NH₃⁹⁺ as a rhombus: a lower bound from the local energy of a combination of Slater functions

An electron moves around these fixed nuclei, with positions (x, y, z) in bohr:
  1: charge 7 at (0.002, 0, 0)
  2: charge 1 at (−0.416, 0, 0)
  3: charge 1 at (−0.207, 0.12, 0)
  4: charge 1 at (−0.207, −0.12, 0)
E is the ground-state energy. In atomic units, without the constant repulsion between the nuclei, H = −∇²/2 + V, where V is the sum over the nuclei of −(charge)/(distance from the nucleus). Write Δ for ∇².
A variational calculation with many Gaussians gives E ≈ −34.870 (computed). The task is to prove a lower bound without a basis set.

Terms that are alike share a coefficient, and are written as sums:
  Σ is over all the nuclei
  Σ_C is over nuclei 3 and 4
  Σ_K is over the pairs (1, 3) and (1, 4), 0.24 apart
  Σ_L is over the pairs (2, 3) and (2, 4), 0.24 apart
Inside a sum, a is the electron's distance from the first nucleus and b from the second. So |∇a| = 1 and Δa = 2/a, and c = ∇a·∇b is the cosine of the angle between the directions to the two nuclei. Also r² = x² + y² + z².

For a positive function P, which may have cusps but no kink across a surface, the local energy of φ = P is
  W = Hφ/φ = V − ΔP/(2P).
For any state ψ, integration by parts gives ⟨ψ|H − W|ψ⟩ = ∫|∇ψ − ψ∇φ/φ|²/2 ≥ 0, so E ≥ inf W (Barta's inequality). If P is a linear combination of fixed functions, W ≥ a given bound is one linear constraint on the coefficients for each point, so the best bound comes from linear programs, and needs no integrals. Only a few constraints are active. Adding a multiple of f to P changes W at the rate ((V − W)f − Δf/2)/P. The sum of these rates, weighted by the active constraints' Lagrange multipliers, is the rate at which the best bound starts to change, so it gives the coefficient's sign. The exception is an f that outgrows P far away, as a negative coefficient would then make P negative. Limits are for ε → 0⁺. Where W diverges, the constraint is that its leading coefficient is not negative, and the rates are those of that coefficient. The rates use the printed coefficients. Multipliers and optimized values are only computed. The multipliers add up to 1, apart from those where W diverges, and negligible ones are left out. “Proved” means that P > 0 and W ≥ the bound were verified for all configurations by interval arithmetic on boxes, with 1/r as a coordinate far away, and with each pole bounded through its coefficient. Proved bounds are rounded down, and the gaps and their percentages come from the bounds and E as printed.

Far away, W tends to −k²/2 if P falls off as exp(−kr), so the bound can only approach E if k ≤ √(−2E) ≈ 8.35. Start with equal orbitals on all the nuclei, P = Σ(exp(−7.3a)). At a nucleus, W has a pole with coefficient 7.3/P minus the charge. For one nucleus of each kind:
  nucleus 1: P ≈ 1.392, coefficient −1.756
  nucleus 2: P ≈ 1.392, coefficient 4.244
  nucleus 3: P ≈ 1.518, coefficient 3.809
A negative pole leaves W unbounded below, so this gives no bound.

Each new term comes from a scan of simple ones, with exponents and constants sized from the variational calculation. Every candidate in turn is added, with all the coefficients roughly optimized, and is set aside if that fails or makes them very large. One of the rest is picked by how close its bound comes to the computed E, with a penalty for a long formula. The other candidates shown are sampled afterwards, favouring those that gain, but leaving out any that beat it or nearly tie. Pairs of the candidates shown are tried too, though some may be skipped. A pair is kept only if it looks clearly better than those tried that include the term picked and have no tiny coefficient. These tries are reported only when they are adopted.

Round 1. About 130 candidates are tried for a term βf, including these:
  f = y² exp(−10√(0.03 + r²)), Δf = (2 + 100r²y²/(0.03 + r²) + 10r²y²/((0.03 + r²)√(0.03 + r²)) − 70y²/√(0.03 + r²)) exp(−10√(0.03 + r²)).
  f = Σ_K(exp(−7.3a)/(0.5 + b)), Δf = Σ_K((−14.6/(a(0.5 + b)) + 53.29/(0.5 + b) − 2/(b(0.5 + b)²) + 14.6c/(0.5 + b)² + 2/(0.5 + b)³) exp(−7.3a)).
  f = y² exp(−10√(0.1 + r²)), Δf = (2 + 100r²y²/(0.1 + r²) + 10r²y²/((0.1 + r²)√(0.1 + r²)) − 70y²/√(0.1 + r²)) exp(−10√(0.1 + r²)).
  f = Σ_L(exp(−1.46a − 5.84b)), Δf = Σ_L((−2.92/a − 11.68/b + 2.1316(17 + 8c)) exp(−1.46a − 5.84b)).
  f = Σ_L(exp(−5.84a − 1.46b)), Δf = Σ_L((−11.68/a − 2.92/b + 2.1316(17 + 8c)) exp(−5.84a − 1.46b)).
  f = Σ_K((a − b)² exp(−3.65a − 3.65b)), Δf = Σ_K((4(a − b)/a − 7.3(a − b)²/a − 4(a − b)/b − 7.3(a − b)²/b + 4(1 − c) + 26.645(1 + c)(a − b)²) exp(−3.65a − 3.65b)).
  f = exp(−10√(0.1 + r²)), Δf = (100r²/(0.1 + r²) + 10r²/((0.1 + r²)√(0.1 + r²)) − 30/√(0.1 + r²)) exp(−10√(0.1 + r²)).
With all the coefficients optimized again:
  f | best β | bound
  y² exp(−10√(0.03 + r²)) | no bound
  Σ_K(exp(−7.3a)/(0.5 + b)) | 6.4 | −38.4
  y² exp(−10√(0.1 + r²)) | no bound
  Σ_L(exp(−1.46a − 5.84b)) | −1.3 | −84.9
  Σ_L(exp(−5.84a − 1.46b)) | no bound
  Σ_K((a − b)² exp(−3.65a − 3.65b)) | 10 | −77.3
  exp(−10√(0.1 + r²)) | −9.2 | −70.8
Keep Σ_K(exp(−7.3a)/(0.5 + b)), so that P = Σ(exp(−7.3a)) + β Σ_K(exp(−7.3a)/(0.5 + b)).
With β = 6, E ≥ −38.5 is proved, which leaves a gap of 3.6 to the computed E.
At the optimum, the active constraints are:
  (1) (0.1, 0, 0), 0.098 from nucleus 1: multiplier 0.69
  (2) (−0.25, 0, 0.18), 0.22 from nuclei 3 and 4: multiplier 0.31

Round 2. About 130 candidates are tried for a term γf, including these:
  f = Σ_K((b² − a²) exp(−20b)), Δf = Σ_K((40a²/b − 120b − 400a² + 80ac + 400b²) exp(−20b)).
  f = Σ_K(exp(−7.3a)/(0.2 + b)), Δf = Σ_K((−14.6/(a(0.2 + b)) + 53.29/(0.2 + b) − 2/(b(0.2 + b)²) + 14.6c/(0.2 + b)² + 2/(0.2 + b)³) exp(−7.3a)).
  f = Σ_L((a − b) exp(−7.3a)), Δf = Σ_L((2/a − 14.6(a − b)/a − 2/b + 14.6(c − 1) + 53.29(a − b)) exp(−7.3a)).
  f = Σ_K(exp(−10a − 10b)), Δf = Σ_K((−20/a − 20/b + 200 + 200c) exp(−10a − 10b)).
  f = Σ_K((a − b)² exp(−3.65a − 3.65b)).
  f = Σ_L(exp(−7.3a − 3.65b)), Δf = Σ_L((−14.6/a − 7.3/b + 13.3225(5 + 4c)) exp(−7.3a − 3.65b)).
  f = Σ_C(a² exp(−10a)), Δf = Σ_C((6 − 60a + 100a²) exp(−10a)).
With all the coefficients optimized again:
  f | rates at (1), (2) | weighted sum | best γ | bound
  Σ_K((b² − a²) exp(−20b)) | −0.0029, 0.061 | 0.017 | 5.7 | −38.3
  Σ_K(exp(−7.3a)/(0.2 + b)) | −0.91, −1.3 | −1.0 | −1.4 | −36.7
  Σ_L((a − b) exp(−7.3a)) | −0.050, 0.62 | 0.16 | 0.97 | −38.3
  Σ_K(exp(−10a − 10b)) | −0.36, −0.34 | −0.35 | −5.0 | −37.0
  Σ_K((a − b)² exp(−3.65a − 3.65b)) | 0.12, −0.051 | 0.067 | 2.7 | −38.3
  Σ_L(exp(−7.3a − 3.65b)) | −0.13, 0.19 | −0.031 | no gain (meaning under about 1% of what is left to gain)
  Σ_C(a² exp(−10a)) | −0.029, 0.12 | 0.017 | no gain
Keep Σ_K(exp(−7.3a)/(0.2 + b)), so that P = Σ(exp(−7.3a)) + β Σ_K(exp(−7.3a)/(0.5 + b)) + γ Σ_K(exp(−7.3a)/(0.2 + b)).
With γ = −1.4 and β = 6.7, E ≥ −36.69 is proved, which leaves a gap of 1.8.
At the optimum, the active constraints are:
  (1) (−0.18, 0, 0.17), 0.21 from nuclei 3 and 4: multiplier 0.56
  (2) (−0.18, 0, 0), 0.12 from nuclei 3 and 4: multiplier 0.24
  (3) (0.09, 0, 0), 0.088 from nucleus 1: multiplier 0.2

Round 3. So far k = 7.3. Try other values in P = Σ(exp(−ka)) + β Σ_K(exp(−ka)/(0.5 + b)) + γ Σ_K(exp(−ka)/(0.2 + b)), optimizing the coefficients for each:
  k = 6: no bound
  k = 6.6: no bound
  k = 7.2: −36.80
  k = 7.3: −36.67
  k = 7.8: −38.35
  k = 8.3: −40.62
So k stays at 7.3.

Round 4. About 130 candidates are tried for a term δf, including these:
  f = Σ_L(a exp(−7.3b)), Δf = Σ_L((2/a − 14.6a/b + 53.29a − 14.6c) exp(−7.3b)). It outgrows P far away, so δ ≥ 0.
  f = y² exp(−10√(0.1 + r²)).
  f = y² exp(−10√(0.03 + r²)).
  f = Σ_L((b² − a²) exp(−10b)), Δf = Σ_L((20a²/b − 60b − 100a² + 40ac + 100b²) exp(−10b)).
  f = Σ_K(exp(−7.3b)/(0.5 + a)), Δf = Σ_K((−14.6/(b(0.5 + a)) + 53.29/(0.5 + a) − 2/(a(0.5 + a)²) + 14.6c/(0.5 + a)² + 2/(0.5 + a)³) exp(−7.3b)).
  f = Σ_L(exp(−3.65a − 3.65b)), Δf = Σ_L((−7.3/a − 7.3/b + 26.645(1 + c)) exp(−3.65a − 3.65b)).
With all the coefficients optimized again:
  f | rates at (1), (2), (3) | weighted sum | best δ | bound
  Σ_L(a exp(−7.3b)) | 0.30, −0.032, −0.68 | 0.024 | no gain
  y² exp(−10√(0.1 + r²)) | −0.0067, −0.0056, −0.0057 | −0.0062 | −24 | −36.52
  y² exp(−10√(0.03 + r²)) | −0.018, −0.018, −0.022 | −0.019 | −8.7 | −36.50
  Σ_L((b² − a²) exp(−10b)) | 0.10, 0.13, 0.097 | 0.11 | 1.3 | −36.57
  Σ_K(exp(−7.3b)/(0.5 + a)) | 0.61, 4.8, −2.5 | 0.99 | 1.8 | −36.34
  Σ_L(exp(−3.65a − 3.65b)) | 0.54, 0.76, −0.88 | 0.31 | 0.31 | −36.60
Keep Σ_K(exp(−7.3b)/(0.5 + a)), so that P = Σ(exp(−7.3a)) + β Σ_K(exp(−7.3a)/(0.5 + b)) + γ Σ_K(exp(−7.3a)/(0.2 + b)) + δ Σ_K(exp(−7.3b)/(0.5 + a)).
With δ = 1.8, γ = −6 and β = 23.3, E ≥ −36.36 is proved, which leaves a gap of 1.5.

So far, P = Σ(exp(−7.3a)) + 23.3 Σ_K(exp(−7.3a)/(0.5 + b)) − 6 Σ_K(exp(−7.3a)/(0.2 + b)) + 1.8 Σ_K(exp(−7.3b)/(0.5 + a))
gives E ≥ −36.36. The gap is 4.3% of the binding energy, −E.

The search went further. Those steps are left out, as each gained little or was not proved, but they did lead to a better bound. The best one proved is E ≥ −36.19, which leaves a gap of 1.3, and comes from
  P = Σ(exp(−7.3a)) + 25.4 Σ_K(exp(−7.3a)/(0.5 + b)) − 6.66 Σ_K(exp(−7.3a)/(0.2 + b)) + 2 Σ_K(exp(−7.3b)/(0.5 + a)) + 1.4x² exp(−7.3√(0.03 + r²))/(0.03 + r²).